Density-matrix bounds for BS⁻ as its bond stretches, (8e, 7o)

The bond length is set to r = 1.69, 2, 2.5, 2.9, 3.4 and 4.2 Å. At each point H is the Coulomb Hamiltonian of 8 electrons in the 7 natural orbitals of a ¹A₁ CASSCF/cc-pVDZ solution, with 7 inner orbitals (5 a₁, 1 b₁, 1 b₂) kept full. This finite model is defined by its integrals in double precision, and its lower bounds say nothing about the continuum.

Orbitals at 1.69 Å (C2v labels; main atomic weights):
1 (a₁): σ on B; B 2s 50%, B 2p 43%
2 (a₁): σ; S 3p 68%, B 2s 20%
3 (b₁), 4 (b₂): π; S 3p 81%, B 2p 19%
5 (b₁), 6 (b₂): π*; B 2p 73%, S 3p 19%
7 (a₁): σ*; B 2p 28%, S 3p 25%, B 2s 14%, non-valence 22%

E(r) is H's lowest singlet eigenvalue, in millihartree (mEh) from −422.204 hartree. The correlation energy will mean its depth below the restricted Hartree–Fock solution of H that is reached from Φ, the closed-shell determinant of these orbitals with most weight in that state. How do the lower bounds hold up along this path, and do MP2 or coupled cluster fall below them?

Energy bounds are rounded outwards (lower ones down, upper ones up), and MP2, CCSD and CCSD(T) energies towards E. The bounds' gaps, and the percentages that follow, come from the printed numbers.

⟨H⟩ is linear in the one- and two-electron density matrices (the moments), so its minimum under conditions that every state obeys is a lower bound, here certified in interval arithmetic. The minimizing moments are called the optimum. With annihilators a, occupations n = a†a and their total N, ⟨B†B⟩ ≥ 0 for any linear combination B of monomials aa (D), a†a† (Q) or a†a (G). For aaa (T1) or a†aa (T2), the three-electron terms cancel in ⟨B†B + BB†⟩ ≥ 0. The moments are spin-invariant, and obey the sum rules ⟨X(N − 8)⟩ = ⟨XS_z⟩ = 0 for X = 1 or a†a.

Full CI gives the trial state Ψ (¹A₁), which is numerically exact, so the gaps below are the lower bounds' own slack.
r | natural occupations | weight of Φ | correlation energy | E ≤
1.69 Å | 1.98 1.97 1.97 1.97 0.04 0.04 0.02 | 0.95 | 64.8 | −65.607
2 Å | 1.96 1.96 1.96 1.95 0.07 0.07 0.04 | 0.91 | 75.1 | −41.712
2.5 Å | 1.94 1.92 1.92 1.90 0.11 0.11 0.10 | 0.85 | 95.5 | 34.873
2.9 Å | 1.92 1.87 1.87 1.85 0.17 0.17 0.16 | 0.76 | 109 | 81.56
3.4 Å | 1.91 1.82 1.74 1.74 0.29 0.29 0.21 | 0.52 | 128 | 114.77
4.2 Å | 2.00 2.00 1.89 1.05 0.95 0.06 0.05 | 0.50 | 188 | 130.88

Lower bounds, with each gap as a share of the correlation energy:
r | DQ | DQG | DQG+T1 | DQG+T1+T2
1.69 Å | −359 (453%) | −71.42 (9.0%) | −68.27 (4.1%) | −65.859 (0.39%)
2 Å | −393 (468%) | −49.33 (10%) | −45.71 (5.3%) | −42.291 (0.77%)
2.5 Å | −457 (515%) | 22.30 (13%) | 26.91 (8.3%) | 32.904 (2.1%)
2.9 Å | −493 (527%) | 64.99 (15%) | 69.39 (11%) | 77.51 (3.7%)
3.4 Å | −521 (497%) | 96.14 (15%) | 99.99 (12%) | 108.88 (4.6%)
4.2 Å | −544 (359%) | 115.95 (7.9%) | 121.37 (5.1%) | 126.24 (2.5%)
mean seconds | 0.05 | 0.09 | 0.2 | 0.7

Next is the DQG optimum, uncertified. An eigenvalue is the least value of a condition's mean square over B with coefficients of norm 1 (– if above −10⁻⁵). At 3.4 Å and 4.2 Å another singlet is so close that the optimum may resemble a mixture of states.
r | DQG gap | largest difference from Ψ's occupations | T1 eigenvalue | T2 eigenvalue | gap closed by T1
1.69 Å | 5.813 | 0.0091 | −0.0064 | −0.012 | 54%
2 Å | 7.618 | 0.017 | −0.012 | −0.019 | 48%
2.5 Å | 12.573 | 0.039 | −0.023 | −0.032 | 37%
2.9 Å | 16.57 | 0.064 | −0.031 | −0.039 | 27%
3.4 Å | 18.63 | 0.079 | −0.040 | −0.040 | 21%
4.2 Å | 14.93 | 0.51 | −0.035 | −0.039 | 36%

At 1.69 Å, Ψ has the leading weights |2222000⟩ 0.946, |2211110⟩ 0.011, |2202200⟩ 0.0065 (digits are occupations of that point's natural orbitals, in order). The DQG optimum violates T1, for example on orbitals 1 [σ on B], 2 [σ] and 5, 6 [π*]. Take B₁ = a₆↑a₅↑a₂↑ and B₂ = a₆↑a₅↑a₁↑ (braces are anticommutators).
rounded mean of | Ψ | DQG
{B₁†, B₁} = n₂↑n₅↑n₆↑ + (1−n₂↑)(1−n₅↑)(1−n₆↑) = 1 − n₂↑ − n₅↑ − n₆↑ + n₂↑n₅↑ + n₂↑n₆↑ + n₅↑n₆↑ | 0.0089 | 0.0127
{B₂†, B₂} = n₁↑n₅↑n₆↑ + (1−n₁↑)(1−n₅↑)(1−n₆↑) | 0.0037 | 0.0008
{B₁†, B₂} = [n₅↑n₆↑ − (1−n₅↑)(1−n₆↑)]a†₂↑a₁↑ = −(1 − n₅↑ − n₆↑)a†₂↑a₁↑ | 0.0027 | 0.0063
In the last column the cross term's size exceeds the Cauchy–Schwarz limit √(0.0127×0.0008) = 0.0032. For B = B₁ − 2B₂, ⟨B†B + BB†⟩ = 0.0127 + 4×0.0008 − 4×0.0063 = −0.0093, against 0.0129 in Ψ. Alone, this 2×2 block gives E ≥ −71.32, closing 1.7% of the gap.

That optimum also violates T2, for example on orbitals 1 [σ on B], 4 [π] and 5 [π*]. Take B₁ = a†₄↑a₅↑a₁↑ and B₂ = a†₄↓a₅↓a₁↑.
rounded mean of | Ψ | DQG
{B₁†, B₁} = n₁↑(1−n₄↑)n₅↑ + (1−n₁↑)n₄↑(1−n₅↑) = n₄↑ − n₁↑n₄↑ + n₁↑n₅↑ − n₄↑n₅↑ | 0.0067 | 0.0020
{B₂†, B₂} = n₁↑(1−n₄↓)n₅↓ + (1−n₁↑)n₄↓(1−n₅↓) | 0.0067 | 0.0006
{B₁†, B₂} = −[n₁↑ + (1−n₁↑)]a†₄↓a†₅↑a₅↓a₄↑ = −a†₄↓a†₅↑a₅↓a₄↑ | −0.0013 | −0.0040
In the last column the cross term's size exceeds the Cauchy–Schwarz limit √(0.0020×0.0006) = 0.0011. For B = B₁ + B₂, ⟨B†B + BB†⟩ = 0.0020 + 0.0006 − 2×0.0040 = −0.0054, against 0.0108 in Ψ. Alone, this 2×2 block gives E ≥ −71.37, closing 0.9% of the gap.

At 3.4 Å, where the DQG gap is largest in mEh, Ψ has the leading weights |2222000⟩ 0.520, |2221010⟩ 0.083, |2212100⟩ 0.083. The DQG optimum violates T2, for example on orbitals 1 [B 2sσ], 2 [σ] and 7 [σ*]. Take B₁ = n₁↑a₂↑, B₂ = n₁↓a₂↑ and B₃ = a†₁↓a₇↓a₁↑.
rounded mean of | Ψ | DQG
{B₁†, B₁} = n₁↑n₂↑ + n₁↑(1−n₂↑) = n₁↑ | 0.953 | 0.928
{B₂†, B₂} = n₁↓n₂↑ + n₁↓(1−n₂↑) | 0.953 | 0.928
{B₃†, B₃} = n₁↑(1−n₁↓)n₇↓ + (1−n₁↑)n₁↓(1−n₇↓) | 0.003 | −0.004
{B₁†, B₂} = n₁↑n₁↓n₂↑ + n₁↑n₁↓(1−n₂↑) = n₁↑n₁↓ | 0.950 | 0.923
{B₁†, B₃} = −a†₁↓a₇↓a₁↑a†₁↑a†₂↑a₁↑ = a†₁↓a†₂↑a₇↓a₁↑ | 0.000 | 0.010
{B₂†, B₃} = −a†₁↓a†₂↑a₁↓a†₁↓a₇↓a₁↑ = −a†₁↓a†₂↑a₇↓a₁↑ | 0.000 | −0.010
The last column's −0.004 for B₃ is already impossible, and the cross terms make it worse. For B = B₁ − B₂ − B₃, ⟨B†B + BB†⟩ = 0.928 + 0.928 − 0.004 − 2×0.923 − 2×0.010 − 2×0.010 = −0.034, against 0.009 in Ψ. Alone, this 3×3 block gives E ≥ 96.89, closing 4.0% of the gap.

That optimum also violates T1, for example on orbitals 1 [B 2sσ], 3 [S 3pπ] and 5, 6 [B 2pπ]. Take B₁ = a₆↑a₃↑a₁↓ and B₂ = a₆↑a₅↑a₁↓.
rounded mean of | Ψ | DQG
{B₁†, B₁} = n₁↓n₃↑n₆↑ + (1−n₁↓)(1−n₃↑)(1−n₆↑) = 1 − n₁↓ − n₃↑ − n₆↑ + n₁↓n₃↑ + n₁↓n₆↑ + n₃↑n₆↑ | 0.106 | 0.120
{B₂†, B₂} = n₁↓n₅↑n₆↑ + (1−n₁↓)(1−n₅↑)(1−n₆↑) | 0.029 | 0.004
{B₁†, B₂} = [n₁↓n₆↑ − (1−n₁↓)(1−n₆↑)]a†₃↑a₅↑ = −(1 − n₁↓ − n₆↑)a†₃↑a₅↑ | 0.043 | 0.050
In the last column the cross term's size exceeds the Cauchy–Schwarz limit √(0.120×0.004) = 0.022. For B = B₁ − 2B₂, ⟨B†B + BB†⟩ = 0.120 + 4×0.004 − 4×0.050 = −0.064, against 0.050 in Ψ. Alone, this 2×2 block gives E ≥ 96.32, closing 1.0% of the gap.

At 4.2 Å, Ψ has the leading weights |2222000⟩ 0.497, |2220200⟩ 0.446, |2202020⟩ 0.015. The DQG optimum violates T1, for example on orbitals 3 [B 2sσ], 6 [B 2pπ] and 7 [B 2pσ]. Take B₁ = a₇↓a₇↑a₃↑ and B₂ = a₆↓a₆↑a₃↑.
rounded mean of | Ψ | DQG
{B₁†, B₁} = n₃↑n₇↑n₇↓ + (1−n₃↑)(1−n₇↑)(1−n₇↓) = 1 − n₃↑ − n₇↑ − n₇↓ + n₃↑n₇↑ + n₃↑n₇↓ + n₇↑n₇↓ | 0.028 | 0.029
{B₂†, B₂} = n₃↑n₆↑n₆↓ + (1−n₃↑)(1−n₆↑)(1−n₆↓) | 0.025 | 0.012
{B₁†, B₂} = [n₃↑ + (1−n₃↑)]a†₇↑a†₇↓a₆↓a₆↑ = a†₇↑a†₇↓a₆↓a₆↑ | 0.025 | 0.036
In the last column the cross term's size exceeds the Cauchy–Schwarz limit √(0.029×0.012) = 0.019. For B = B₁ − B₂, ⟨B†B + BB†⟩ = 0.029 + 0.012 − 2×0.036 = −0.031, against 0.003 in Ψ. Alone, this 2×2 block, the better of two tried, gives E ≥ 116.50, closing 3.7% of the gap.

MP2, CCSD (iterated from the CISD amplitudes) and CCSD(T) are floating-point values for the same H, on the restricted Hartree–Fock solution that Φ relaxes to. A ? means that the printed bounds do not decide. Unmarked values lie above E.
r | HOMO–LUMO gap (hartree) | MP2 | CCSD | CCSD(T)
1.69 Å | 0.53 | −57.0 | −63.69 | −65.27
2 Å | 0.46 | −24.9 | −36.0 | −41.11
2.5 Å | 0.36 | 68.2 | 48.2 | 37.7
2.9 Å | 0.32 | 136.6 | 98.7 | 91.4
3.4 Å | 0.26 | 183.9 | 130.5 | 129.7
4.2 Å | 0.13 | 196.6 | 130.52 ? | 129.91 ?
None of the values shown falls below a lower bound.

One point's lower bound and another's upper bound enclose E(4.2 Å) − E(1.69 Å), which the trial energies put at 196.487.
conditions | at least | at most | width over that
DQG | 115.95 − (−65.607) = 181.557 | 130.88 − (−71.42) = 202.3 | 11%
DQG+T1 | 121.37 − (−65.607) = 186.977 | 130.88 − (−68.27) = 199.15 | 6.2%
DQG+T1+T2 | 126.24 − (−65.607) = 191.847 | 130.88 − (−65.859) = 196.739 | 2.5%
DQG proves that 1.69 Å is the lowest of these points in this orbital space, whereas DQ cannot rule out 2 Å, 2.5 Å, 2.9 Å, 3.4 Å or 4.2 Å.